Bottom of the lowest band, from local energies, in a base-centred orthorhombic lattice with space group Ccc2

A particle in the infinite continuum has H = −∇² + V, where

V = 6 C₁ + 6 C₂ − 1.5 C₃
C₁ = cos x cos y
C₂ = sin x sin y cos z
C₃ = sin 2z

The coordinates are the phases bᵢ·r of the conventional cell's reciprocal basis, so ∇² = ∂x² + 1.5∂y² + 2∂z², with energies in units of ħ²b₁²/2m. Reciprocal vectors G = (h, j, l) have integer entries with h + j even, and |G|² = h² + 1.5j² + 2l². Bound the least energy E₀, which is measured from V's mean.

Bounds are rounded outwards (lower ones down, upper ones up). Percentages come from the printed numbers.

Term by term V ≥ −(6×1 + 6×1 + 1.5×1) = −13.5, and subdividing the cell proves V ≥ v = −7.51. To improve on E₀ ≥ −7.51, write H = (∇ + ∇S)†·(∇ + ∇S) + ε, with S real and periodic. Here ε = V + ∇²S − |∇S|² is the local energy of exp(−S). The first term is nonnegative and annihilates exp(−S), so min ε ≤ E₀ ≤ max ε (Barta).

Build S from C₁, C₂ and C₃. Each symmetrized wave C below has −∇²C = tC, so its coefficient in ∇Cᵢ·∇Cⱼ is that in CᵢCⱼ times (tᵢ + tⱼ − t)/2.

wave | t | size at most
C₁ | 2.5 | 1
C₂ | 4.5 | 1
C₃ | 8 | 1
C₄ = cos 2x | 4 | 1
C₅ = sin x sin y sin z | 4.5 | 1
C₆ = cos 2y | 6 | 1
C₇ = cos 2z | 8 | 1
C₈ = cos 2x cos 2y | 10 | 1
C₉ = cos x cos y sin 2z | 10.5 | 1
C₁₀ = sin 2x sin 2y cos z | 12 | 1
C₁₁ = cos 2x cos 2z | 12 | 1
C₁₂ = cos 2y cos 2z | 14 | 1
C₁₃ = cos 2x cos 2y cos 2z | 18 | 1
C₁₄ = sin x sin y sin 3z | 20.5 | 1
C₁₅ = cos 4z | 32 | 1

C₁² = 1/4 + (1/4) C₄ + (1/4) C₆ + (1/4) C₈, so |∇C₁|² = 5/8 + (1/8) C₄ − (1/8) C₆ − (5/8) C₈
C₁C₂ = (1/4) C₁₀, so ∇C₁·∇C₂ = −(5/8) C₁₀
C₁C₃ = C₉, so ∇C₁·∇C₃ = 0
C₂² = 1/8 − (1/8) C₄ − (1/8) C₆ + (1/8) C₇ + (1/8) C₈ − (1/8) C₁₁ − (1/8) C₁₂ + (1/8) C₁₃, so |∇C₂|² = 9/16 − (5/16) C₄ − (3/16) C₆ + (1/16) C₇ − (1/16) C₈ + (3/16) C₁₁ + (5/16) C₁₂ − (9/16) C₁₃
C₂C₃ = (1/2) C₅ + (1/2) C₁₄, so ∇C₂·∇C₃ = 2 C₅ − 2 C₁₄
C₃² = 1/2 − (1/2) C₁₅, so |∇C₃|² = 4 + 4 C₁₅

For S = s₁C₁ + s₂C₂ + s₃C₃, ε has mean −0.625 s₁² − 0.5625 s₂² − 4 s₃², and its terms include C₁ times 6 − 2.5 s₁, C₂ times 6 − 4.5 s₂ and C₃ times −1.5 − 8 s₃.

The coefficients 2.4, 4/3 and −0.1875 would make ∇²S cancel V. Tuned for a term-by-term estimate, S = 0.75 C₁ + 0.48 C₂ − 0.18 C₃ gives
ε = −0.6107625 + 4.125 C₁ + 3.84 C₂ − 0.06 C₃ + 0.0016875 C₄ + 0.3456 C₅ + 0.1135125 C₆ − 0.0144 C₇ + 0.3659625 C₈ + 0.45 C₁₀ − 0.0432 C₁₁ − 0.072 C₁₂ + 0.1296 C₁₃ − 0.3456 C₁₄ − 0.1296 C₁₅.
The waves add up to at most 10.037 in size, so E₀ ≥ −10.65, which is no better than v.

Tuned for the true minimum, S = 1.1 C₁ + 0.67 C₂ − 0.16 C₃ gives
ε = −1.11115625 + 3.25 C₁ + 2.985 C₂ − 0.22 C₃ − 0.01096875 C₄ + 0.4288 C₅ + 0.23541875 C₆ − 0.02805625 C₇ + 0.78430625 C₈ + 0.92125 C₁₀ − 0.08416875 C₁₁ − 0.14028125 C₁₂ + 0.25250625 C₁₃ − 0.4288 C₁₄ − 0.1024 C₁₅.
Subdivision proves −3.69 ≤ ε ≤ 3.5 everywhere.

Since min ε is concave in S, it can be maximized numerically, and then proved by subdivision. The listed waves join S in order of their terms' sizes in the last ε above. The shortfall is measured from the upper end of −2.9530 ≤ E₀ ≤ −2.9529, which Ritz's method and a Schur complement give in 473 fully symmetric functions (the ground state is positive, so it has that symmetry).

waves in S | rounded coefficients of C₁, C₂, C₃ | E₀ ≥ | relative shortfall | time
C₁, C₂ and C₃ | 1.1, 0.67, −0.16 | −3.688 | 25% | 0.2 s
+ C₈, C₁₀ | 1.3, 0.75, −0.16 | −3.473 | 18% | 1.0 s
+ C₅, C₁₃, C₁₄ | 1.4, 0.84, −0.17 | −3.405 | 15% | 1.6 s
+ C₄, C₆, C₇, C₉, C₁₁, C₁₂, C₁₅ | 1.5, 0.87, −0.18 | −3.116 | 5.5% | 0.8 s
+ 15 more from the previous row's ε | 1.6, 0.93, −0.18 | −3.035 | 2.8% | 1.1 s

Add one wave to C₁, C₂ and C₃ and optimize again, for six of the twelve others. C₆ with a rounded coefficient of 0.022 gives E₀ ≥ −3.575 (removing 15% of the shortfall), C₈ with 0.029 gives −3.578 (15%) and C₁₃ with 0.010 gives −3.625 (8.6%). C₅, C₁₀ and C₁₄ each remove little or nothing.

Second-order perturbation theory gives −6²×(1/4)/2.5 − 6²×(1/8)/4.5 − 1.5²×(1/2)/8 ≈ −4.741, which is provably too low, by about 61% of |E₀|.